How much charge puts ClH¹⁷⁺'s 1sσ level at −1250/9?

An electron in ℝ³ has H = −½Δ − λ(17/r_A + 1/r_B) in atomic units, with A and B fixed 0.06 apart. 1sσ is the lowest level with axial angular momentum 0. We enclose the coupling λ at which its energy is −1250/9.

Bounds are rounded outwards (lower ones down, upper ones up), and the denominator ⟨P·WP⟩ is rounded down. Gaps come from the printed bounds.

Put ξ = (r_A+r_B)/0.06, η = (r_B−r_A)/0.06 and ψ = e^(−0.5ξ)P(ξ,η). Times 2r_Ar_B, the equation becomes LP = λWP, with W = 1.08ξ + 0.96η ≥ 0.12 and
LP = −(ξ²−1)(P_ξξ − P_ξ) − 2ξ(P_ξ − 0.5P) − (1−η²)(P_ηη − 0.25P) + 2ηP_η.
L is symmetric for the weight e^(−ξ), under which ξ and η are independent, with ⟨ξ⟩ = 2, ⟨ξ²⟩ = 5, ⟨η²⟩ = 1/3, ⟨η⁴⟩ = 1/5, ⟨η⁶⟩ = 1/7, ⟨η⁸⟩ = 1/9 and ⟨η¹⁰⟩ = 1/11.

λ is the lowest eigenvalue of this problem, and Temple's bound needs a floor ρ under the second. The values of 1/λ are the eigenvalues of the attraction relative to −½Δ + 1250/9. For one charge Z they are (3/50)Z times 1 (once), 1/2, 1/3, …, from hydrogen's levels at m = 0. By Weyl's inequality, the sum's second is at most A's second plus B's first. So 1/λ₂ ≤ (51/50)(1/2) + (3/50)(1), and ρ = 100/57 will do. Adding the two top ones already gives λ ≥ 25/27.

L acts as
L(1) = 0.25 + ξ − 0.25η²,
L(η) = 2.25η + ξη − 0.25η³,
L(η²) = −2 + 6.25η² + ξη² − 0.25η⁴,
L(η³) = −6η + 12.25η³ + ξη³ − 0.25η⁵,
so P = 53 + 24η + 6η² + η³ has LP = 1.25 + 53ξ + 48η + 24ξη + 24.25η² + 6ξη² + 6.25η³ + ξη³ − 1.5η⁴ − 0.25η⁵ and WP = 57.24ξ + 50.88η + 25.92ξη + 23.04η² + 6.48ξη² + 5.76η³ + 1.08ξη³ + 0.96η⁴.
Then ⟨P·LP⟩/⟨P·WP⟩ ≈ 7392.575/7868.050, the mean, is between 0.93956 and 0.93957, so λ ≤ 0.93957. The residual f = LP − 0.94WP is
1.25 − 0.8056ξ + 0.1728η − 0.3648ξη + 2.5924η² − 0.0912ξη² + 0.8356η³ − 0.0152ξη³ − 2.4024η⁴ − 0.25η⁵.
Averaged over η, f² is about 2.842 − 2.882ξ + 0.7462ξ², and its exact coefficients give ⟨f²⟩ ≤ 0.810. The variance is at most ⟨f²/W⟩/⟨P·WP⟩, and W ≥ 0.12 puts that under 0.810/(0.12×7868.050) ≤ 0.000858. Temple's bound, mean − variance/(ρ − mean), is λ ≥ 0.93956 − 0.000858/(100/57 − 0.93957) ≥ 0.9385.

Goerisch's device recovers what W ≥ 0.12 wastes: for any polynomial w, ⟨f²/W⟩ ≤ 2⟨fw⟩ − ⟨Ww²⟩ + ⟨(f−Ww)²⟩/0.12. From 6.75 at w = 0, the best w of degrees (0,1) in ξ and η gives 5.22 (λ ≥ 0.93874), (1,2) gives 1.81 (λ ≥ 0.93927), (1,4) gives 1.56 (λ ≥ 0.93931), (2,6) gives 0.762 (λ ≥ 0.93944) and (4,8) gives 0.413 (λ ≥ 0.93949).

At w = 0, dropping any term but the 53 from 53 + 24η + 6η² + η³ leaves only λ ≤ 1.01 without 24η, [0.777, 0.943] without 6η² and [0.9337, 0.9397] without η³.

Lehmann's method maximizes Temple's bound over all P of given degrees in ξ and η, still with ρ = 100/57. The small w has the same degrees as P, and the large w, which the gap refers to, one more in ξ and two more in η. Each row raises whichever degree turns out to help more.
degrees | λ ≥ (small w) | λ ≥ (large w) | λ ≤ | gap/λ | time
(0,0) | none | 0.709 | 1.004 | 31% | 1 ms
(0,1) | 0.840 | 0.925 | 0.942 | 1.8% | 2 ms
(0,2) | 0.93586 | 0.93892 | 0.93960 | 0.072% | 3 ms
(0,3) | 0.93880 | 0.93936 | 0.93957 | 0.022% | 5 ms
(1,3) | 0.939381 | 0.939492 | 0.939546 | 0.0057% | 10 ms
(2,3) | 0.939488 | 0.939525 | 0.939544 | 0.0020% | 30 ms
(3,3) | 0.9395162 | 0.9395352 | 0.9395436 | 0.00089% | 40 ms
(4,3) | 0.9395245 | 0.9395384 | 0.9395435 | 0.00054% | 70 ms
(4,4) | 0.9395389 | 0.9395413 | 0.9395433 | 0.00021% | 0.1 s

By scaling, charges 17 and 1 at the distance 0.06λ have the energy (−1250/9)/λ². By the virial theorem, distance times energy falls as they part, so ClH¹⁷⁺ at 0.06 has 1sσ below (−1250/9)/0.939544 ≤ −147.8.